Charge transfer with four strictly correlated electrons on 10 sites of a triangular lattice

A finite lattice model has four electrons, at most one per site. Along two unit vectors at 60°, the sites are A (2,0), B (3,0), C (2,1), D (3,1), E (1,2), F (2,2), G (3,2), H (0,3), J (1,3), K (2,3):

   A B
    C D
   E F G
  H J K

The Coulomb pair energy 100/r is rounded to w = 100, 58, 50, 38, 33 at squared distances r² = 1, 3, 4, 7, 9. For 0 ≤ x ≤ 0.7 the mean occupations are ρ = A 0.3, B 0.7 − x, C 0.2, D 0.7 − x, E 0.5, F x, G 0.4, H 0.5, J 0.6, K 0.1 + x. A plan is a mixture of configurations (lists of occupied sites) with these means, and V(x) is the least mean repulsion of any plan.

The pair energies are
    B   C   D   E   F   G   H   J   K
A 100 100  58  58  50  38  38  38  33
B     100 100  50  58  50  33  38  38
C         100 100 100  58  50  58  50
D              58 100 100  38  50  58
E                 100  50 100 100  58
F                     100  58 100 100
G                          38  58 100
H                             100  50
J                                 100

Lower bounds. For a potential u on the sites, let c be the least of repulsion minus summed u over the 210 configurations. Averaging over a plan gives V(x) ≥ c + Σ u_i ρ_i(x), a line of slope u_F + u_K − u_B − u_D. Each u below is optimal at the stated x, and a configuration that attains c is in brackets.
1. At x = 0, u = (0, 37, 71, 89, 63, 71, 39, 26, 51, 4) has c = 342 − 186 = 156 (ADFH) and Σuρ = 193.5 − 51x, so V ≥ 349.5 − 51x.
2. At x = 0.7, u = (0, 1, 79, 41, 137, 175, 83, 83, 175, 133) has c = 329 − 391 = −62 (AFHK) and Σuρ = 306.7 + 266x, so V ≥ 244.7 + 266x.
3. Lines 1 and 2 cross at x ≈ 0.33, where u = (0, 8, 79, 67, 95, 129, 43, 40, 102, 62) has c = 362 − 264 = 98 (ADEJ) and Σuρ = 220.4 + 116x, so V ≥ 318.4 + 116x.
4. Lines 1 and 3 cross at x ≈ 0.19, where u = (0, 34, 71, 59, 55, 87, 9, 15, 67, 20) has c = 362 − 181 = 181 (ADEJ) and Σuρ = 160.1 + 14x, so V ≥ 341.1 + 14x.
5. Lines 2 and 3 cross at x ≈ 0.49, where u = (0, 4, 79, 74, 125, 166, 77, 66, 128, 85) has c = 342 − 330 = 12 (AEGJ) and Σuρ = 282 + 173x, so V ≥ 294 + 173x.
6. Lines 1 and 4 cross at x ≈ 0.13, where u = (0, 34, 71, 59, 55, 68, 9, 15, 48, 1) has c = 362 − 162 = 200 (ADEJ) and Σuρ = 146.8 − 24x, so V ≥ 346.8 − 24x.
7. Lines 3 and 4 cross at x ≈ 0.22, where u = (0, 15, 71, 74, 87, 121, 43, 47, 101, 54) has c = 362 − 262 = 100 (ADEJ) and Σuρ = 226.7 + 86x, so V ≥ 326.7 + 86x.
8. Lines 3 and 5 cross at x ≈ 0.43, where u = (0, 4, 79, 74, 109, 150, 61, 50, 112, 69) has c = 396 − 336 = 60 (ADFJ) and Σuρ = 248.4 + 141x, so V ≥ 308.4 + 141x.
9. Lines 2 and 5 cross at x ≈ 0.53, where u = (0, 4, 79, 44, 125, 166, 86, 66, 158, 124) has c = 342 − 369 = −27 (AEGJ) and Σuρ = 286.5 + 242x, so V ≥ 259.5 + 242x.
10. Lines 3 and 7 cross at x ≈ 0.28, where u = (0, 8, 71, 67, 87, 121, 43, 40, 94, 54) has c = 362 − 248 = 114 (ADEJ) and Σuρ = 209.2 + 100x, so V ≥ 323.2 + 100x.
11. Lines 2 and 9 cross at x ≈ 0.62, where u = (0, 1, 79, 41, 137, 171, 83, 83, 171, 129) has c = 329 − 383 = −54 (AFHK) and Σuρ = 303.9 + 258x, so V ≥ 249.9 + 258x.

Upper bounds. At both ends, and wherever the highest line changes, a plan attains it:
x = 0: 0.4 BDEJ + 0.2 BCGH + 0.1 ADGH + 0.1 ADHJ + 0.1 ADHK + 0.1 BEGJ costs 0.4·396 + 0.2·329 + 0.1·310 + 0.1·322 + 0.1·275 + 0.1·346 = 349.5.
Lines 1 and 6, x = 2.7/27 = 0.1: 0.3 BEGJ + 0.2 BDEJ + 0.1 ADFH + 0.1 ADHJ + 0.1 ADHK + 0.1 BCGH + 0.1 CDHK costs 0.3·346 + 0.2·396 + 0.1·342 + 0.1·322 + 0.1·275 + 0.1·329 + 0.1·346 = 344.4.
Lines 6 and 4, x = 5.7/38 = 0.15: 0.4 BEGJ + 0.15 ADFH + 0.15 CDHK + 0.1 ADHJ + 0.1 BDEJ + 0.05 ADHK + 0.05 BCHK costs 0.4·346 + 0.15·342 + 0.15·346 + 0.1·322 + 0.1·396 + 0.05·275 + 0.05·321 = 343.2.
Lines 4 and 7, x = 14.4/72 = 0.2: 0.4 BEGJ + 0.2 CDHK + 0.1 ADEJ + 0.1 ADFH + 0.1 ADHJ + 0.1 BFHK costs 0.4·346 + 0.2·346 + 0.1·362 + 0.1·342 + 0.1·322 + 0.1·337 = 343.9.
Lines 7 and 10, x = 3.5/14 = 0.25: 0.3 BEGJ + 0.15 ADEJ + 0.15 BFHK + 0.1 CDHK + 0.1 CGHJ + 0.05 ADFH + 0.05 ADFJ + 0.05 ADHK + 0.05 DEHK costs 0.3·346 + 0.15·362 + 0.15·337 + 0.1·346 + 0.1·362 + 0.05·342 + 0.05·396 + 0.05·275 + 0.05·362 = 348.2.
Lines 10 and 3, x = 4.8/16 = 0.3: 0.3 BEGJ + 0.1 ADEJ + 0.1 ADFJ + 0.1 AFHK + 0.1 BFHK + 0.1 CDHK + 0.1 CGHJ + 0.1 DEHK costs 0.3·346 + 0.1·362 + 0.1·396 + 0.1·329 + 0.1·337 + 0.1·346 + 0.1·362 + 0.1·362 = 353.2.
Lines 3 and 8, x = 10/25 = 0.4: 0.3 BEGJ + 0.2 AFHK + 0.1 ADFJ + 0.1 CFHK + 0.1 CGHJ + 0.1 DEHK + 0.1 DEJK costs 0.3·346 + 0.2·329 + 0.1·396 + 0.1·408 + 0.1·362 + 0.1·362 + 0.1·424 = 364.8.
Lines 8 and 5, x = 14.4/32 = 0.45: 0.25 AFHK + 0.25 BEGJ + 0.15 CFHK + 0.15 DEJK + 0.05 AEGJ + 0.05 CGHJ + 0.05 DEGJ + 0.05 DFHJ costs 0.25·329 + 0.25·346 + 0.15·408 + 0.15·424 + 0.05·342 + 0.05·362 + 0.05·416 + 0.05·446 = 371.85.
Lines 5 and 9, x = 34.5/69 = 0.5: 0.3 AFHK + 0.2 BEGJ + 0.2 DEJK + 0.1 CFHK + 0.1 CGHJ + 0.1 EFGJ costs 0.3·329 + 0.2·346 + 0.2·424 + 0.1·408 + 0.1·362 + 0.1·508 = 380.5.
Lines 9 and 11, x = 9.6/16 = 0.6: 0.3 AFHK + 0.2 EFGJ + 0.1 BEJK + 0.1 CFHK + 0.1 CGHJ + 0.1 DEJK + 0.1 EGJK costs 0.3·329 + 0.2·508 + 0.1·384 + 0.1·408 + 0.1·362 + 0.1·424 + 0.1·466 = 404.7.
Lines 11 and 2, x = 5.2/8 = 0.65: 0.3 AFHK + 0.25 EFGJ + 0.15 EGJK + 0.1 CFHK + 0.1 CHJK + 0.05 BEJK + 0.05 DEJK costs 0.3·329 + 0.25·508 + 0.15·466 + 0.1·408 + 0.1·408 + 0.05·384 + 0.05·424 = 417.6.
x = 0.7: 0.2 AFHK + 0.2 EFGJ + 0.2 EGJK + 0.1 AFJK + 0.1 CFHK + 0.1 CHJK + 0.1 EFHK costs 0.2·329 + 0.2·508 + 0.2·466 + 0.1·421 + 0.1·408 + 0.1·408 + 0.1·466 = 430.9.
Mixing neighbouring plans attains it in between, so V is exact throughout. Its greatest sag below its end-to-end chord is 31.21, and relative to that the largest gap was 77% with 2 lines, 12% with 3 or 4, 6.7% with 5 to 8, 1.2% with 9 and 0.85% with 10.

At a kink two potentials are optimal, so their difference stops a combination of counts n from fluctuating:
x | slope | in every optimal plan
0.1 | −51 → −24 | 3n(AC) − 5n(E) − 8n(H) − 27n(DG) = −32, and also n(DG) = 1
0.15 | −24 → 14 | n(FJK) = 1
0.2 | 14 → 86 | 53n(B) + 34n(AC) + 19n(D) + 2n(EH) = 55, and also n(BD) = 1
0.25 | 86 → 100 | n(BDHJ) = 2
0.3 | 100 → 116 | n(CEFJK) = 2
0.4 | 116 → 141 | 21n(F) + 18n(G) + 14n(E) + 10n(HJ) + 7n(DK) − 4n(B) = 38, and also n(EFHJ) = 2
0.45 | 141 → 173 | n(ABCD) = 1
0.5 | 173 → 242 | 13n(K) + 10n(J) + 3n(G) − 10n(D) = 13, and also n(GK) = 1
0.6 | 242 → 258 | 20n(H) + 16n(J) + 15n(E) + 8n(FK) + 3n(AC) = 39
0.65 | 258 → 266 | n(FJK) = 2
For any bias b between 14 and 86, V(x) − bx is least at x = 0.2.